Bottom of the lowest band, from local energies, in a rhombohedral lattice with space group R3̄

A particle in the infinite continuum has H = −∇² + V, where

V = 0.2 C₁ + 0.1 C₂
C₁ = cos(x + z) + cos(y − z) + cos(x − y − z)
C₂ = cos(3x − y + z) + cos(2x − 3y − z) + cos(x + 2y − z)

The coordinates are the phases bᵢ·r of the conventional cell's reciprocal basis, so ∇² = ∂x² + ∂x∂y + ∂y² + 0.75∂z², with energies in units of ħ²b₁²/2m. Reciprocal vectors G = (h, j, l) have integer entries with j + l − h divisible by 3, and |G|² = h² + hj + j² + 0.75l². Bound the least energy E₀, which is measured from V's mean.

Bounds and percentage ranges are rounded outwards (lower limits down, upper ones up). Percentages come from the printed numbers.

Term by term, V ≥ v = −(0.2×3 + 0.1×3) = −0.9. To improve on E₀ ≥ −0.9, write H = (∇ + ∇S)†·(∇ + ∇S) + ε, with S real and periodic. Here ε = V + ∇²S − |∇S|² is the local energy of exp(−S). The first term is nonnegative and annihilates exp(−S), so min ε ≤ E₀ ≤ max ε (Barta).

Build S from C₁ and C₂. Each symmetrized wave C below has −∇²C = tC, so its coefficient in ∇Cᵢ·∇Cⱼ is that in CᵢCⱼ times (tᵢ + tⱼ − t)/2.

wave | t | size at most
C₁ | 1.75 | 3
C₂ | 7.75 | 3
C₃ = cos(2x − y) + cos(x − 2y) + cos(x + y) | 3 | 3
C₄ = cos(x − 2z) + cos(y + 2z) + cos(x − y + 2z) | 4 | 3
C₅ = cos(2x + 2z) + cos(2y − 2z) + cos(2x − 2y − 2z) | 7 | 3
C₆ = cos 3x + cos 3y + cos(3x − 3y) | 9 | 3
C₇ = cos(3x − y − 2z) + cos(2x − 3y + 2z) + cos(x + 2y + 2z) | 10 | 3
C₈ = cos(3x − 2y + 2z) + cos(2x + y − 2z) + cos(x − 3y − 2z) | 10 | 3
C₉ = cos(4x − 2y) + cos(2x − 4y) + cos(2x + 2y) | 12 | 3
C₁₀ = cos(4x − y + 2z) + cos(3x − 4y − 2z) + cos(x + 3y − 2z) | 16 | 3
C₁₁ = cos(5x − 4y) + cos(4x + y) + cos(x − 5y) | 21 | 3
C₁₂ = cos(6x − 2y + 2z) + cos(4x − 6y − 2z) + cos(2x + 4y − 2z) | 31 | 3

C₁² = 3/2 + C₃ + C₄ + (1/2) C₅, so |∇C₁|² = 21/8 + (1/4) C₃ − (1/4) C₄ − (7/8) C₅
C₁C₂ = (1/2) C₃ + (1/2) C₅ + (1/2) C₆ + (1/2) C₈ + (1/2) C₉ + (1/2) C₁₀, so ∇C₁·∇C₂ = (13/8) C₃ + (5/8) C₅ + (1/8) C₆ − (1/8) C₈ − (5/8) C₉ − (13/8) C₁₀
C₂² = 3/2 + C₇ + C₁₁ + (1/2) C₁₂, so |∇C₂|² = 93/8 + (11/4) C₇ − (11/4) C₁₁ − (31/8) C₁₂

For S = s₁C₁ + s₂C₂, ε has mean −2.625 s₁² − 11.625 s₂², and its terms include C₁ times 0.2 − 1.75 s₁ and C₂ times 0.1 − 7.75 s₂.

The coefficients 4/35 and 2/155 would make ∇²S cancel V. Tuned for a term-by-term estimate, S = 0.11 C₁ + 0.013 C₂ gives
ε = −0.033727125 + 0.0075 C₁ − 0.00075 C₂ − 0.0076725 C₃ + 0.003025 C₄ + 0.0088 C₅ − 0.0003575 C₆ − 0.00046475 C₇ + 0.0003575 C₈ + 0.0017875 C₉ + 0.0046475 C₁₀ + 0.00046475 C₁₁ + 0.000654875 C₁₂.
The waves add up to at most 0.10945 in size, so E₀ ≥ −0.1432.

Tuned for the true minimum, S = 0.1 C₁ + 0.013 C₂ gives
ε = −0.028214625 + 0.025 C₁ − 0.00075 C₂ − 0.006725 C₃ + 0.0025 C₄ + 0.007125 C₅ − 0.000325 C₆ − 0.00046475 C₇ + 0.000325 C₈ + 0.001625 C₉ + 0.004225 C₁₀ + 0.00046475 C₁₁ + 0.000654875 C₁₂.
At (0, 0, π/2), ε ≈ −0.0862, and subdivision proves −0.1016 ≤ ε ≤ 0.073 everywhere.

Since min ε is concave in S, it can be maximized numerically, and then proved by subdivision. The listed waves join S in order of their terms' sizes in the last ε above. The shortfall is measured from the upper end of −0.0362417 ≤ E₀ ≤ −0.0362416, which Ritz's method and a Schur complement give in 471 fully symmetric functions (the ground state is positive, so it has that symmetry).

waves in S | rounded coefficients of C₁, C₂ | E₀ ≥ | relative shortfall | time
C₁ and C₂ | 0.10, 0.014 | −0.0969 | 167% | 70 ms
+ C₃, C₅ | 0.11, 0.013 | −0.0531 | 47% | 0.2 s
+ C₄, C₉, C₁₀ | 0.11, 0.013 | −0.0404 | 11% | 0.6 s
+ C₆, C₇, C₈, C₁₁, C₁₂ | 0.11, 0.013 | −0.0385 | 6.2% | 4.4 s
+ 12 more from the previous row's ε | 0.11, 0.013 | −0.03650 | 0.71% | 1.2 s
+ 24 more from the previous row's ε | 0.11, 0.013 | −0.036267 | 0.070% | 1.7 s

Add one wave to C₁ and C₂ and optimize again, for six of the ten others. C₃ with a rounded coefficient of −0.0049 gives E₀ ≥ −0.0597 (removing 61% of the shortfall), C₄ with 0.0026 gives −0.0738 (38%), C₅ with 0.0023 gives −0.0611 (59%), C₉ with −0.00083 gives −0.0775 (32%), C₁₀ with 0.00068 gives −0.0756 (35%) and C₁₂ with 0.00016 gives −0.0869 (16%).

Second-order perturbation theory gives −0.2²×(3/2)/1.75 − 0.1²×(3/2)/7.75 ≈ −0.0362212, which is provably too high, by 0.056% to 0.057% of |E₀|.